A one-dimensional cluster A₅B with contact forces

The real line holds five bosons A of mass 1 and a fixed centre B. H = Σpᵢ²/2mᵢ + Σgᵢⱼδ(xᵢ − xⱼ) over 15 pairs (ħ = 1), where g(AA) = 1 and g(AB) = −3. Is A₅B stable, and where is the bottom E of its spectrum?

Decimal bounds, including those on the margin of stability, are rounded outwards (lower ones down, upper ones up). Percentages come from the printed bounds.

A pair of reduced mass μ has the cusp exp(−κ|x|), with κ = −μg: κ(AA) = −1 × 1/2 = −1/2 and κ(AB) = 3 × 1 = 3. So AB is bound at −½ × 3 × 3 = −9/2.

Share each particle's kinetic energy equally among its attractive pairs (one for A), which then have reduced masses μ(AB) = 1. Dropping the AA repulsion leaves E ≥ −Σμg²/2 = −45/2 = −22.5000.

Barta: E is at least the least Hψ/ψ of any positive ψ. The product ψ of the 15 cusps cancels every δ, and decays in each gap at the rate a = Σκ of the pairs spanning it. With vᵢ = −∂ᵢ ln ψ/mᵢ, the three orderings up to reflection have
ordering | a | v | Hψ/ψ = −Σ½mv² | probability
AAAAAB | 1, 3, 6, 10, 15 | −1, −2, −3, −4, −5, 0 | −1/2 − 2 − 9/2 − 8 − 25/2 = −55/2 | 1/66
AAAABA | 1, 3, 6, 10, 1 | −1, −2, −3, −4, 0, 1 | −1/2 − 2 − 9/2 − 8 − 1/2 = −31/2 | 5/22
AAABAA | 1, 3, 6, 3, 1 | −1, −2, −3, 0, 2, 1 | −1/2 − 2 − 9/2 − 2 − 1/2 = −19/2 | 25/33
The least value, in AAAAAB, proves E ≥ −55/2 = −27.5000. The probabilities go as 1/Πa, and averaging gives E ≤ −245/22 ≤ −11.1363.

The v need not be a gradient. Squaring ∂ᵢ + mᵢvᵢ proves E ≥ −max Σ½mv² whenever the separation speeds of two neighbours, before and after their exchange, add up to at least −2g: −2 for AA and 6 for AB. The centre B keeps v = 0. The optimum rounds to this, with v reversed and negated in mirror images.
ordering | v | Σ½mv²
AAAAAB | 0, −0.67, −1.67, −2.67, −3.67, 0 | 11.9178
AAAABA | −0.33, −1.33, −2.33, −3.33, 0, 2.33 | 11.91225
AAABAA | −1, −2, −3, 0, 2.67, 1.67 | 11.9589
In AAABAA, for instance, AA has 2 × (−1) = −2, AB has 3 + 3 = 6 with AABAAA and BA has 2.67 + 3.33 = 6 with AAAABA. Hence E ≥ −11.9589.

For an upper bound, let the rate in a gap depend freely on the two groups that it separates: a = 1.3 for A–A₄B, 13.5 for B–A₅, 3.4 for A₂–A₃B, 9.6 for AB–A₄ and 6.2 for A₃–A₂B.
ordering | probability | v | Σ½mv² | contacts Σga
AAAAAB | 0.0246 | −1.3, −2.1, −2.8, −3.4, −3.9, 0 | 20.36 | 1.3 + 3.4 + 6.2 + 9.6 − 40.5 = −20
AAAABA | 0.2551 | −1.3, −2.1, −2.8, −3.4, 0, 1.3 | 13.60 | 1.3 + 3.4 + 6.2 − 28.8 − 3.9 = −21.8
AAABAA | 0.7203 | −1.3, −2.1, −2.8, 0, 2.1, 1.3 | 10.02 | 1.3 + 3.4 − 18.6 − 10.2 + 1.3 = −22.8
The unrounded entries give E ≤ −11.2901, and sums of 3, 8 and 24 such functions, which lack in–out correlation between identical particles, give −11.2988, −11.3116 and −11.3167 (1.0 s).

Against E ≤ −11.3167, relative gaps are 99% for shared kinetic energy, 143% for Barta and 5.5% for the unrounded v, whose bound is −11.9395 (20 ms). Dropping the AA repulsion lowers that to −22.500. Uncertified, the optimum's multipliers (and the trial state) give probability 0.572 (0.715) to AAABAA, 0.338 (0.259) to AAAABA and 0.090 (0.026) to AAAAAB, while ⟨δ⟩ is 0.60 (0.75) for AA and 1.99 (2.01) for AB.

The same bound on the fragments gives thresholds of at least −11.1445 for A + A₄B, at least −9.8168 for A₂ + A₃B, at least −7.6881 for A₃ + A₂B, −9/2 for AB + A₄ and 0 for B + A₅. So A₅B is stable, by at least 0.1722, or about 1.5% of |E|.